Counting the levels of a linear potential with an exponential centre

In the continuum in three dimensions, H = −∇² + V(r) (ħ = 1, mass ½), with V(r) = r + e^(−r). For E = 8, 6.6 and 5, limit the number N(ℓ) of levels below E with angular momentum ℓ, and the total Σ(2ℓ + 1)N(ℓ).

Limits and their constants are rounded outwards to the digits shown (lower ones down, upper ones up), before being turned into whole counts. The tables' limits and the percentages come from the printed numbers.

In t = ln r, N(ℓ) counts the levels of −d²/dt² − q below −λ², where λ = ℓ + ½ and q = r²(E − V). At E = 8, q = r²(8 − r − e^(−r)), which peaks at r ≈ 5.3 and vanishes at 8.00. As q ≤ 75.72 ≤ 9.5², only ℓ ≤ 8 can count (Hardy). Each nodal interval needs its own share of ∫q₊^p dt, where q₊ = max(q, 0) (Bargmann for p = 1, otherwise Glaser–Martin–Grosse–Thirring):
∫q₊ dt ≈ 84.336, times 1/2, gives N ≤ 42.17/λ
∫q₊² dt ≈ 4320.7, times 3/16, gives N ≤ 810.2/λ³
∫q₊⁴ dt ≈ 1.7127×10⁷, times 945/8192, gives N ≤ 1976000/λ⁷
∫√q₊ dt ≈ 14.891, times 2/π, gives N ≤ 9.48, as V is monotonic (Calogero–Cohn)
Solvable wells in t, with y ∝ r^b, give both limits. Morse's c + A(2y − y²) has ⌈(√A − √(λ² − c))/|b| − ½⌉ levels. A negative count means none. Interval arithmetic proves:
(a) Aimed at ℓ = 0, y = (r/5.3)² allows q ≥ 75(2y − y²), so N ≥ ⌈3.830 − λ/2⌉.
(b) Aimed at ℓ = 0, y = (r/5.3)^(3/2) allows q ≤ 77(2y − y²), so N ≤ ⌈5.350 − 2λ/3⌉.
The table has the three integral limits that depend on λ, which are to be rounded down, and the lettered ones, which are to be rounded up. Then come the range that all the limits prove, Calogero and Cohn's included, and the true N from a validated node count.
ℓ | p=1 | p=2 | p=4 | (a) | (b) | proved | N
0 | 84.4 | 6490 | 253000000 | 3.58 | 5.02 | 4–6 | 4
1 | 28.2 | 241 | 116000 | 3.08 | 4.35 | 4–5 | 4
2 | 16.9 | 51.9 | 3240 | 2.58 | 3.69 | 3–4 | 3
3 | 12.1 | 18.9 | 308 | 2.08 | 3.02 | 3–4 | 3
4 | 9.38 | 8.90 | 52.9 | 1.58 | 2.35 | 2–3 | 2
5 | 7.67 | 4.87 | 12.98 | 1.08 | 1.69 | 2 | 2
6 | 6.49 | 2.96 | 4.04 | 0.58 | 1.02 | 1–2 | 1
7 | 5.63 | 1.93 | 1.49 | 0.08 | 0.35 | 1 | 1
8 | 4.97 | 1.32 | 0.62 | −0.42 | −0.31 | 0 | 0
The total, 120, is bracketed by 4 + 12 + 15 + 21 + 18 + 22 + 13 + 15 = 120 and 6 + 15 + 20 + 28 + 27 + 22 + 26 + 15 = 159. For ℓ ≤ 8, Bargmann alone allows 711, and all the integrals 301. Numerically, as λ rises from ½, N drops at λ ≈ 2.41, 4.26, 6.06 and 7.83. These have Σλ ≈ 20.56 and Σλ³ ≈ 793.9, which are 49% and 98% of their Lieb–Thirring limits, 42.17 and 810.2.

At E = 6.6, q = r²(6.6 − r − e^(−r)), which peaks at r ≈ 4.4 and vanishes at 6.60. As q ≤ 42.36 ≤ 7.5², only ℓ ≤ 6 can count. The integrals are about 46.926, 1344.9, 1668500 and 11.084, so N ≤ 23.47/λ, 252.2/λ³, 192500/λ⁷ and 7.06.
(a) Aimed at ℓ = 0, y = (r/4.4)² allows q ≥ 42(2y − y²), so N ≥ ⌈2.740 − λ/2⌉.
(b) Aimed at ℓ = 0, y = (r/4.4)^(3/2) allows q ≤ 43(2y − y²), so N ≤ ⌈3.872 − 2λ/3⌉.
ℓ | p=1 | p=2 | p=4 | (a) | (b) | proved | N
0 | 46.94 | 2020 | 24700000 | 2.49 | 3.54 | 3–4 | 3
1 | 15.7 | 74.8 | 11300 | 1.99 | 2.88 | 2–3 | 3
2 | 9.39 | 16.2 | 316 | 1.49 | 2.21 | 2–3 | 2
3 | 6.71 | 5.89 | 29.92 | 0.99 | 1.54 | 1–2 | 2
4 | 5.22 | 2.77 | 5.16 | 0.49 | 0.88 | 1 | 1
5 | 4.27 | 1.52 | 1.27 | −0.01 | 0.21 | 0–1 | 1
6 | 3.62 | 0.92 | 0.40 | −0.51 | −0.46 | 0 | 0
The total, 56, is bracketed by 3 + 6 + 10 + 7 + 9 = 35 and 4 + 9 + 15 + 14 + 9 + 11 = 62.

At E = 5, q = r²(5 − r − e^(−r)), which peaks at r ≈ 3.3 and vanishes at 4.99. As q ≤ 18.13 ≤ 4.5², only ℓ ≤ 3 can count. The integrals are about 19.874, 243.55, 55315 and 7.1875, so N ≤ 9.937/λ, 45.67/λ³, 6381/λ⁷ and 4.58.
(a) Aimed at ℓ = 0, y = (r/3.3)² allows q ≥ 18(2y − y²), so N ≥ ⌈1.621 − λ/2⌉.
(b) Aimed at ℓ = 2, y = (r/3.3)^(3/2) allows q ≤ 0.16 + 18(2y − y²), so N ≤ ⌈2.329 − 2√(λ² − 0.16)/3⌉.
(c) Aimed at ℓ = 0, y = (r/3.2)^(3/2) allows q ≤ 19(2y − y²), so N ≤ ⌈2.406 − 2λ/3⌉.
ℓ | p=1 | p=2 | p=4 | (a) | (b) | (c) | proved | N
0 | 19.9 | 366 | 817000 | 1.37 | 2.13 | 2.08 | 2–3 | 2
1 | 6.63 | 13.6 | 374 | 0.87 | 1.37 | 1.41 | 1–2 | 2
2 | 3.98 | 2.93 | 10.5 | 0.37 | 0.69 | 0.74 | 1 | 1
3 | 2.84 | 1.07 | 0.992 | −0.13 | 0.02 | 0.08 | 0 | 0
The total, 13, is bracketed by 2 + 3 + 5 = 10 and 3 + 6 + 5 = 14.